Effective mass along ∇z from the ground state's density, in a base-centred orthorhombic lattice with space group Cccm

In the infinite continuum, H = −∇² + (∇²√ρ)/√ρ has ground state √ρ, where

ρ = 1 − 0.8 C₁ + 0.8 C₂
C₁ = cos x cos y
C₂ = sin x sin y cos z

The coordinates are the phases of the reciprocal basis vectors, in which ∇² = ∂x² + 1.5∂y² + 2∂z². For small k along ∇z the lowest band is φ|k|². Bound φ = m/m*, which is also a mean-field condensate's superfluid fraction at this density.

Bounds are rounded outwards (lower ones down, upper ones up). Percentages come from the printed numbers.

For periodic u, the state √ρ exp(iκ(z + u)) has energy κ²J, where J = ⟨ρ|∇(z + u)|²⟩ is a mean over the cell. The best u is exact to order κ², so φ = min J/2. Subdividing the cell proves 0.19 ≤ ρ ≤ 1.81, so φ ≥ 0.19. By Cauchy–Schwarz, any conserved current also gives a lower bound. A uniform one gives φ ≥ 1/⟨1/ρ⟩ ≥ 0.69, and straight streamlines (Leggett) the mean of each line's harmonic mean, φ ≥ 0.90. At fixed z, ρ averages to 1, so no u(z) improves on φ ≤ 1.

Any u has a residual r = ∇·ρ∇(z + u), and correcting it would lower J by exactly ⟨r (−∇·ρ∇)⁻¹ r⟩. Replacing ρ there by its extremes puts the minimum between J − R/0.19 and J − R/1.81, where R = ⟨r (−∇²)⁻¹ r⟩. These six waves are needed, with −∇²f = tf:

wave | t | mean square
f₁ = sin x sin y sin z | 4.5 | 1/8
f₂ = sin 2z | 8 | 1/2
f₃ = sin 2x sin 2y sin z | 12 | 1/8
f₄ = cos 2x sin 2z | 12 | 1/4
f₅ = cos 2y sin 2z | 14 | 1/4
f₆ = cos 2x cos 2y sin 2z | 18 | 1/8

∇z·∇C₁ = 0 and ∇z·∇C₂ = −2 f₁. So u = 0 has r = −1.6 f₁ and R = 1.6²×(1/8)/4.5 ≈ 0.07111, giving 0.812 ≤ φ ≤ 0.981, which gains nothing from below. Next vary u in f₁.

−∇·(C₁∇f₁) = (7/4) f₃
−∇·(C₂∇f₁) = (1/2) f₂ − (3/4) f₄ − (7/8) f₅ + (9/8) f₆

With coefficient c₁, J = 2 + 0.4 c₁ + 0.5625 c₁². Near its minimum, u = −0.36 f₁ has J ≈ 1.9289 and
r = 0.02 f₁ + 0.144 f₂ − 0.504 f₃ − 0.216 f₄ − 0.252 f₅ + 0.324 f₆.
Then R ≈ 0.00679 (its largest parts being 39% from f₃, 19% from f₂ and 17% from f₅), so 0.946 ≤ φ ≤ 0.963. The best u has the symmetry of ∇z·∇ρ, and all such waves up to a cutoff give:

symmetrized waves in u | J/2 ≤ | φ ≥ | φ ≤ | width/(1 − φ) | time
1 with t ≤ 4.5 | 0.965 | 0.947 | 0.963 | 40% | 0.9 ms
3 with t ≤ 10.5 | 0.964 | 0.949 | 0.963 | 35% | 0.7 ms
7 with t ≤ 14 | 0.9613 | 0.9566 | 0.9608 | 11% | 0.9 ms
16 with t ≤ 28 | 0.96034 | 0.95935 | 0.96023 | 2.2% | 1 ms
36 with t ≤ 42.5 | 0.96012 | 0.95992 | 0.96010 | 0.45% | 16 ms
83 with t ≤ 72 | 0.960070 | 0.960046 | 0.960068 | 0.055% | 8 ms
183 with t ≤ 122.5 | 0.9600635 | 0.9600616 | 0.9600633 | 0.0043% | 26 ms
403 with t ≤ 202.5 | 0.96006295 | 0.96006285 | 0.96006294 | 0.00023% | 91 ms

So 1.04159837 ≤ m*/m ≤ 1.04159848. Second order in ρ − 1 gives 1 − 0.07111/2, which is provably too high, by about 11% of 1 − φ. Along ∇x, φ lies in [0.9055, 0.9056], so that direction is heavier. Along ∇y, φ lies in [0.8569, 0.8570], so that direction is heavier.

Changing the modulation gives:

ρ | second order | certified φ
1 − 0.4 C₁ + 0.4 C₂ | 0.9911 | [0.9908, 0.9909]
1 + 0.8 C₂ | 0.9644 | [0.9619, 0.9620]
1 − 0.8 C₁ | 1 | 1